One electron on the bare nuclei of C₃H₇NSi (SMILES CC([SiH3])C#N)

The 12 nuclei of C₃H₇NSi are fixed by this idealized Z-matrix, in bohr and degrees:
C1
C2 C1 2.9
Si3 C2 3.55 C1 114
C4 C2 2.8 C1 110 Si3 −125
N5 C4 2.2 C2 180
H6 C1 2.05 C2 111 Si3 180
H7 C1 2.05 C2 111 Si3 −60
H8 C1 2.05 C2 112 Si3 60
H9 C2 2.05 C1 108 H6 −60
H10 Si3 2.8 C2 111 C1 175
H11 Si3 2.8 C2 111 C1 −60
H12 Si3 2.8 C2 109 C1 60
One nonrelativistic electron in ℝ³ has H = −½Δ − Σ Zᵢ/rᵢ in atomic units. We enclose the deepest levels of this ion, C₃H₇NSi⁴⁵⁺.

Bounds are rounded outwards (lower ones down, upper ones up). Percentages come from the printed numbers.

Near a nucleus Z, the other 11 attract by Φ + U₁ + U₂ + …, where the multipole Uₗ has the angular mean square (Mₗrˡ)²/(2l+1), so M₁ is the field. Its 1s level should be near e = −Z²/2 − Φ. Distances are shown rounded, but all sums use them unrounded.
Si3: Φ = 6/5.42 + 6/3.55 + 6/5.24 + 7/7.08 + 1/7.24 + 1/5.81 + 1/5.84 + 1/4.62 + 3×1/2.8 ≈ 6.700, so e ≈ −104.700. The fields, 0.48 from C2, 0.22 from C4, 0.20 from C1, 0.14 from N5 and 7 more, combine to M₁ = 0.928; M₂ = 0.164 and M₃ = 0.071.

Cutting space into disjoint balls and their exterior, with Neumann conditions, lowers every level. For a nucleus alone in a ball of radius d, the slopes of hydrogen's regular s and p solutions at Zd give floors, in units of Z²: Si (d = 1) has its first two levels above −0.501×196 and −0.127×196; N (d = 0.7) has no level under −0.508×49; C (d = 0.7) has no level under −0.522×36; H (d = 0.6) has no level under −2.557. In N5's ball the others attract by at most Σ Z/(distance − 0.7) ≈ 6/5.88 + 6/4.3 + 14/6.38 + 6/1.5 + 1/5.93 + 1/7.80 + 1/6.16 + 1/5.20 + 1/6.82 + 1/6.93 + 1/8.91, which rounds up to 9.7. The exterior's potential is harmonic, so it is lowest on some ball's surface. For each ball, here are that attraction, the floors under its first two levels, and the floor under the potential on its surface.
ball | others | first | second | surface
C1 | 11.5 | −30.3 | – | −20.1
C2 | 14.5 | −33.3 | – | −23.1
Si3 | 8.8 | −107.0 | −33.7 | −22.8
C4 | 13.6 | −32.4 | – | −22.2
N5 | 9.7 | −34.6 | – | −19.7
H9 (the worst H) | 13.8 | −16.4 | – | −15.5
So at most one level lies under ρ = −34.6, set by N5's first level, and the ground energy is at least −107, against −1058 for the united atom. The balls tried give no ρ a full hartree above the 1s levels of C and N, so those aren't enclosed.

With that count, Temple's lower bound lies about σ²/(−34.6 − e) under the energy of a trial function with variance σ². A plain 1s has σ² ≈ M₁²/Z² + 9M₂²/2Z⁴ + 45M₃²/Z⁶. The factor 1 + Σ Uₗ(1/(lZ²) + r/((l+1)Z)), over l ≤ L, cancels those multipoles and gains about 9M₁²/4Z⁴ + 15M₂²/2Z⁶ + 525M₃²/8Z⁸.
Si3: σ² ≈ 0.928²/196 + 0.164²/8537 + 0.071²/167323 ≈ 0.0044, and with every remainder bounded it is at most 0.0044, costing 0.0044/70.1 = 6.3×10⁻⁵. Polarizing gains 5.0×10⁻⁵ + 2.7×10⁻⁸ + 2.2×10⁻¹⁰, and leaves σ² ≤ 3.6×10⁻⁶, 5.1×10⁻⁸, 1.9×10⁻⁸ for L = 1, 2, 3.

Temple's and Ritz's bounds take 0.1 s of interval arithmetic. The table has the level's enclosure without polarization, its widths before rounding as L grows, and the best enclosure.
level | near | L=0 | widths at L=1, 2, 3 | best | width/Φ
1 | Si3 | [−104.700034, −104.699970] | 5×10⁻⁸, 7×10⁻¹⁰, 2×10⁻¹⁰ | [−104.700021070, −104.700021069] | 1×10⁻⁸%

To more digits Si3's e is in [−104.6999706, −104.6999705], so level 1 lies between 5.04×10⁻⁵ and 5.06×10⁻⁵ below it. The balls' −107 was 2.2% too low.